Stacking of close-packed layers, with J₁, J₂, J₃, J₄, J₅ and K

An infinite stack of close-packed layers has each layer in position A, B or C, unlike the one below. Let σᵢ = +1 if the step to layer i is A→B, B→C or C→A, and −1 otherwise. The energy is the sum over i of w = −J₁σᵢ₋₁σᵢ − J₂σᵢ₋₂σᵢ − J₃σᵢ₋₃σᵢ − J₄σᵢ₋₄σᵢ − J₅σᵢ₋₅σᵢ − Kσᵢ₋₅σᵢ₋₄σᵢ₋₁σᵢ. Bound the least energy per layer, E₀, over all sequences, for (J₁, J₂, J₃, J₄, J₅, K) = (2, −1, 2, −2, −2, −1), (3, −2, 1, −2, −2, −2) and (−2, −1, −1, −2, 1, −2).

Call a layer h if its two neighbours have the same position, and c otherwise. Then σ changes sign exactly at the h layers, so the letters fix every term. A sequence is a walk v → v′ on 16 states, the last four symbols, and w(x) is the cost of appending x. For any function u, u(v′) − u(v) telescopes, so E₀ ≥ min [w + u(v′) − u(v)] over all steps. Any cycle's mean cost is an upper bound, and the best u reaches the minimum mean cycle.

For (2, −1, 2, −2, −2, −1), no step is cheaper than appending c to chhh, so E₀ ≥ −2 − 1 − 2 − 2 − 2 + 1 = −8. Howard's policy iteration chooses one step p from each state, at first the cheapest. It keeps the best cycle, reroutes the states that miss it, and solves u(v) = w − (cycle mean) + u(v′) along p. The next round takes the steps of least w + u(v′). The table gives each round's p, after rerouting, and its u.

v | w(c) | w(h) | p₁ | u₁ | p₂ | u₂
cccc | 2 | −2 | h | 0 | h | 0
ccch | −4 | 4 | c | −8/5 | c | −8/5
cchc | −2 | 2 | c | −6/5 | c | −6/5
cchh | 0 | 0 | c | 18/5 | h | 2
chcc | −6 | 6 | c | −14/5 | c | −14/5
chch | 4 | −4 | h | −14/5 | h | −14/5
chhc | 6 | −6 | h | 0 | h | 0
chhh | −8 | 8 | c | −8/5 | c | −8/5
hccc | −4 | 4 | c | −2/5 | c | −2/5
hcch | −2 | 2 | c | 2/5 | c | 2/5
hchc | 0 | 0 | c | 4/5 | c | 4/5
hchh | −6 | 6 | c | −12/5 | c | −12/5
hhcc | −4 | 4 | c | −4/5 | c | −4/5
hhch | −2 | 2 | c | 12/5 | c | 12/5
hhhc | 0 | 0 | c | 14/5 | c | 14/5
hhhh | −6 | 6 | c | 2/5 | c | 2/5

Gaps are relative to the full range of the energy per layer, from the minimum to the maximum mean cycle, 48/5.
Round 1: repeating (hcccc) = 10H gives E₀ ≤ −18/5. The worst step, cchh → chhh, gives E₀ ≥ −8/5 − 18/5 = −26/5, a gap of 17%.
Round 2: repeating (hcccc) = 10H gives E₀ ≤ −18/5. Take u = u₂. Then no excess Δ = w + u(v′) − u(v) + 18/5 is negative:

v | u | Δ(c) | Δ(h)
cccc | 0 | 28/5 | 0
ccch | −8/5 | 0 | 56/5
cchc | −6/5 | 0 | 4
cchh | 2 | 8/5 | 0
chcc | −14/5 | 0 | 64/5
chch | −14/5 | 56/5 | 0
chhc | 0 | 44/5 | 0
chhh | −8/5 | 0 | 68/5
hccc | −2/5 | 0 | 32/5
hcch | 2/5 | 0 | 36/5
hchc | 4/5 | 0 | 0
hchh | −12/5 | 0 | 52/5
hhcc | −4/5 | 0 | 44/5
hhch | 12/5 | 0 | 4/5
hhhc | 14/5 | 0 | 16/5
hhhh | 2/5 | 0 | 48/5

Δ vanishes along ccch → cchc → chcc → hccc → cccc → ccch, which repeats (cccch), the polytype 10H with layers ABCABCBACB, so E₀ = (J₃ + 3J₄ + 5J₅ − 3J₁ − J₂ − K)/5 = −18/5. The only other such cycle, (chchh) = 10H, shares no state with it, so there is no residual entropy. Now vary J₃ alone. As E₀ is concave, certificates at the crossings and limits (not shown) prove the whole table.

a ground state | E₀ | range
(cch) = 6H | (3J₃ − 4)/3 | J₃ ≤ −10/3
(cccch) = 10H | (J₃ − 20)/5 | −10/3 ≤ J₃ ≤ 2
(chchh) = 10H | (−12 − 3J₃)/5 | 2 ≤ J₃ ≤ 8/3
(chh) = 9R | (−4 − 3J₃)/3 | J₃ ≥ 8/3

For (3, −2, 1, −2, −2, −2), no step is cheaper than appending c to chhh, so E₀ ≥ −3 − 2 − 1 − 2 − 2 + 2 = −8.

v | w(c) | w(h) | p₁ | u₁
cccc | 4 | −4 | h | 0
ccch | −6 | 6 | c | 0
cchc | −2 | 2 | c | 2
cchh | 0 | 0 | c | 2
chcc | −4 | 4 | c | 0
chch | 2 | −2 | h | −4
chhc | 6 | −6 | h | −2
chhh | −8 | 8 | c | −2
hccc | −4 | 4 | c | 0
hcch | −6 | 6 | c | 0
hchc | −2 | 2 | c | 2
hchh | −8 | 8 | c | −6
hhcc | −4 | 4 | c | 0
hhch | −6 | 6 | c | 0
hhhc | −2 | 2 | c | 2
hhhh | −8 | 8 | c | −2

Round 1: repeating (hcccc) = 10H gives E₀ ≤ −4. Take u = u₁. Then no excess Δ = w + u(v′) − u(v) + 4 is negative:

v | u | Δ(c) | Δ(h)
cccc | 0 | 8 | 0
ccch | 0 | 0 | 12
cchc | 2 | 0 | 0
cchh | 2 | 0 | 0
chcc | 0 | 0 | 8
chch | −4 | 12 | 0
chhc | −2 | 12 | 0
chhh | −2 | 0 | 12
hccc | 0 | 0 | 8
hcch | 0 | 0 | 12
hchc | 2 | 0 | 0
hchh | −6 | 0 | 16
hhcc | 0 | 0 | 8
hhch | 0 | 0 | 4
hhhc | 2 | 0 | 4
hhhh | −2 | 0 | 12

Δ vanishes along ccch → cchc → chcc → hccc → cccc → ccch, which repeats (cccch), the polytype 10H with layers ABCABCBACB, so E₀ = (J₃ + 3J₄ + 5J₅ − 3J₁ − J₂ − K)/5 = −4. Other cycles, such as (chchh) = 10H and (cccchchhch) = 30R, have no excess either. In all, 12 steps on 10 states lie on such cycles. The largest eigenvalue of their adjacency matrix is the root 1.1487 of x⁵ − 2, whose logarithm, 0.139, is the residual entropy per layer. Now vary J₂ alone.

a ground state | E₀ | range
(ch) = 4H | 4 + J₂ | J₂ ≤ −17
(chchh) = 10H | (3J₂ − 14)/5 | −17 ≤ J₂ ≤ −2
(cccch) = 10H | (−22 − J₂)/5 | −2 ≤ J₂ ≤ 11/2
(cccchhh) = 14H | (−22 − 3J₂)/7 | 11/2 ≤ J₂ ≤ 9
(c) = 3C | 2 − J₂ | J₂ ≥ 9

For (−2, −1, −1, −2, 1, −2), no step is cheaper than appending h to cccc, so E₀ ≥ −2 − 1 − 1 − 2 + 1 − 2 = −7.

v | w(c) | w(h) | p₁ | u₁ | p₂ | u₂
cccc | 7 | −7 | h | −26/5 | h | −4
ccch | 1 | −1 | h | −4/5 | h | 0
cchc | 3 | −3 | h | −6/5 | h | 0
cchh | 5 | −5 | h | −12/5 | h | −2
chcc | 5 | −5 | h | −6 | h | −4
chch | 3 | −3 | h | −4/5 | h | 0
chhc | 5 | −5 | h | −6/5 | h | −2
chhh | 3 | −3 | h | 0 | h | 0
hccc | 5 | −5 | h | −16/5 | h | −2
hcch | −5 | 5 | c | −18/5 | c | −2
hchc | −3 | 3 | c | −32/5 | c | −4
hchh | 3 | −3 | h | −2/5 | h | 0
hhcc | −1 | 1 | c | −8/5 | c | 0
hhch | 1 | −1 | h | 6/5 | c | 0
hhhc | 3 | −3 | h | 4/5 | h | 0
hhhh | −3 | 3 | c | 2/5 | c | 0

Gaps are relative to the full range, 10.
Round 1: repeating (hchhh) = 15R gives E₀ ≤ −13/5. The worst step, hhch → hchc, gives E₀ ≥ 1 − 32/5 − 6/5 = −33/5, a gap of 40%.
Round 2: repeating (hhhhchcchc) = 10H gives E₀ ≤ −3. Take u = u₂. Then no excess Δ = w + u(v′) − u(v) + 3 is negative:

v | u | Δ(c) | Δ(h)
cccc | −4 | 10 | 0
ccch | 0 | 4 | 0
cchc | 0 | 2 | 0
cchh | −2 | 8 | 0
chcc | −4 | 10 | 0
chch | 0 | 2 | 0
chhc | −2 | 10 | 0
chhh | 0 | 6 | 0
hccc | −2 | 6 | 0
hcch | −2 | 0 | 8
hchc | −4 | 0 | 10
hchh | 0 | 4 | 0
hhcc | 0 | 0 | 2
hhch | 0 | 0 | 2
hhhc | 0 | 6 | 0
hhhh | 0 | 0 | 6

Δ vanishes along hhch → hchc → chcc → hcch → cchc → chch → hchh → chhh → hhhh → hhhc → hhch, which repeats (cchchhhhch), the polytype 10H with layers ABCACBCBCB, so E₀ = (J₁ + J₂ + J₃ + J₄ − 3J₅ + 3K)/5 = −3. No other cycle ties. A cheapest fault, …(cchchhhhch) hhhch (cchchhhhch)…, pays 2 on hhch → hchh. Now vary J₂ alone.

a ground state | E₀ | range
(ch) = 4H | 4 + J₂ | J₂ ≤ −15
(cchch) = 15R | (3J₂ − 10)/5 | −15 ≤ J₂ ≤ −2
(cchchhhhch) = 10H | (J₂ − 14)/5 | −2 ≤ J₂ ≤ 0
(chhhh) = 15R | (−14 − J₂)/5 | 0 ≤ J₂ ≤ 1
(ccchhhh) = 7H | (−18 − 3J₂)/7 | 1 ≤ J₂ ≤ 8
(h) = 2H | 2 − J₂ | J₂ ≥ 8